One electron in F₄C⁴¹⁺, with neighbouring nuclei 0.5 bohr apart

Nuclei of charges 6, 9, 9, 9 and 9 are fixed with the last four 0.5 bohr from the first, in tetrahedral directions. In atomic units and in the continuum, an electron has h = −∇²/2 − Σ Zₖ/rₖ. Bound its lowest level E.

Final and intermediate bounds are rounded outwards (lower ones down, upper ones up), with their coefficients rounded in the safe direction and distances between nuclei down. Gaps come from the printed bounds.

1. The united atom. With kinetic shares 1/7, 3/14, 3/14, 3/14, 3/14, h is an average of atoms of charge 42, so E ≥ −42²/2 = −882.

2. One function on each nucleus. With K = (κ² − ∇²)/2, each 1/rₖ is K/κ on e^(−κrₖ) and at most K/(2κ) on its K-orthogonal complement (Coulomb Sturmians). In K's inner product their normalized overlap is S = (1 + κd)e^(−κd) at distance d. So h's nth level is at least −κ²/2 if Σ Zₖ + λₙ ≤ 2κ, where λₙ is the nth largest eigenvalue of SₖₗZₗ.
At κ = 25.6, S is at most 0.0001 (d = 0.5) and 0.0001 (d = 0.5√(8/3)), and λ₁ is at most the largest row sum with the weights 0.01, 1, 1, 1, 1:
nucleus 1: 6 + (36·0.0001)/0.01 = 6.36
nuclei 2, 3, 4 and 5: 9 + 0.06·0.0001 + 27·0.0001 ≤ 9.003
As 42 + 9.003 ≤ 2·25.6, E ≥ −25.6²/2 = −327.68.

3. A ball around each nucleus. For any vector field F, −∇² ≥ div F − F². Take F outward, of size Z(1 − x²) with x = r/a, in disjoint balls of radius a, and zero outside. In a ball that leaves the potential −W, with W ≤ Z²(1 − x²)²/2 + 2Zx/a + Σ Zₖ/(dₖ − ax), summed over the other nuclei at distances dₖ. That sum is convex, so it lies below its chord. The resulting quartic is convex for x ≥ 0.6, and below that x² − x⁴/2 ≥ 0.82x². Outside the balls the attraction is harmonic, so it peaks on a surface, where it's below W. Hence E ≥ −max W.
Nucleus 1, a = 0.175: the chord runs from 36/0.5 = 72 to 36/0.325 ≤ 110.8, so
W ≤ 90 + 107.4x − 36x² + 18x⁴ ≤ max(90 + 0.6·107.4 − 0.36·29.52, 179.4) = 179.4.
Nuclei 2, 3, 4 and 5, a = 0.325: the chord runs from 6/0.5 + 27/0.8164 ≤ 45.08 to 6/0.175 + 27/0.4914 ≤ 89.24, so
W ≤ 85.58 + 99.55x − 81x² + 81x⁴/2 ≤ max(85.58 + 0.6·99.55 − 0.36·66.42, 144.63) = 144.63.
So E ≥ −179.4.

4. A trial state. Put e^(−s) at nucleus 1, with s = 6.4r. Its kinetic energy is (1/2)·6.4², and its potential is 6.4·v(s), with v = 1/s − (1/s + 1)e^(−2s).
Charge 6 at the centre: v = 1.
Charge 36 at distance 0.5: s = 3.2 and v ≥ 0.31031.
So E ≤ (1/2)·6.4² − 6.4·(6 + 36·0.31031) ≤ −89.41.

Result: −179.4 ≤ E ≤ −89.41. Relative to the trial state's total binding, 89.41, the gaps are 886% (united atom), 266% (Sturmians) and 101% (balls). A Gaussian basis gives −92.58 (uncertified), 86.82 above the lower bound and 3.17 below the upper. The nuclei repel by 216/0.5 + 486/(0.5√(8/3)) ≥ 1027.22, so the total is at least 847.82, above the −81/2 of separated nuclei.

Second case. Nuclei of charges 6, 9, 9, 9 and 9 are fixed with the last four 1.65 bohr from the first, in tetrahedral directions.

1. The united atom. As in the last case.

2. A ball around each nucleus.
Nucleus 1, a = 0.7425: the chord runs from 36/1.65 ≤ 21.82 to 36/0.9075 ≤ 39.67, so
W ≤ 39.82 + 34.02x − 36x² + 18x⁴ ≤ max(39.82 + 34.02²/(4·29.52), 55.84) = 55.84.
Nuclei 2, 3, 4 and 5, a = 0.9075: the chord runs from 6/1.65 + 27/2.694 ≤ 13.66 to 6/0.7425 + 27/1.7865 ≤ 23.20, so
W ≤ 54.16 + 29.38x − 81x² + 81x⁴/2 ≤ max(54.16 + 29.38²/(4·66.42), 43.04) ≤ 57.41.
So E ≥ −57.41.

3. A trial state. Put e^(−s) at nucleus 2, with s = 9r. Its kinetic energy is (1/2)·9², and its potential is 9·v(s), with v = 1/s − (1/s + 1)e^(−2s).
Charge 9 at the centre: v = 1.
Charge 6 at distance 1.65: s = 14.85 and v ≥ 0.067340.
Charge 27 at distance 1.65√(8/3): s ≤ 24.250 and v ≥ 0.041237.
So E ≤ (1/2)·9² − 9·(9 + 6·0.067340 + 27·0.041237) ≤ −54.15.

Result: −57.41 ≤ E ≤ −54.15. Relative to the trial state's total binding, 54.15, the gaps are 1529% (united atom) and 6.0% (balls). The nuclei repel by 216/1.65 + 486/(1.65√(8/3)) ≥ 311.28, so the total is at least 253.87, above the −81/2 of separated nuclei.

Third case. Nuclei of charges 6, 9, 9, 9 and 9 are fixed with the last four 2 bohr from the first, in tetrahedral directions.

1. The united atom. As in the last case.

2. A ball around each nucleus.
Nucleus 1, a = 0.9: the chord runs from 36/2 = 18 to 36/1.1 ≤ 32.73, so
W ≤ 36 + 28.07x − 36x² + 18x⁴ ≤ max(36 + 28.07²/(4·29.52), 46.07) = 46.07.
Nuclei 2, 3, 4 and 5, a = 1.1: the chord runs from 6/2 + 27/3.265 ≤ 11.27 to 6/0.9 + 27/2.165 ≤ 19.14, so
W ≤ 51.77 + 24.24x − 81x² + 81x⁴/2 ≤ max(51.77 + 24.24²/(4·66.42), 35.51) ≤ 53.99.
So E ≥ −53.99.

3. A trial state. Put e^(−s) at nucleus 2, with s = 9r. Its kinetic energy is (1/2)·9², and its potential is 9·v(s), with v = 1/s − (1/s + 1)e^(−2s).
Charge 9 at the centre: v = 1.
Charge 6 at distance 2: s = 18 and v ≥ 0.055555.
Charge 27 at distance 2√(8/3): s ≤ 29.394 and v ≥ 0.034020.
So E ≤ (1/2)·9² − 9·(9 + 6·0.055555 + 27·0.034020) ≤ −51.76.

Result: −53.99 ≤ E ≤ −51.76. Relative to the trial state's total binding, 51.76, the gaps are 1604% (united atom) and 4.3% (balls). The nuclei repel by 216/2 + 486/(2√(8/3)) ≥ 256.80, so the total is at least 202.81, above the −81/2 of separated nuclei.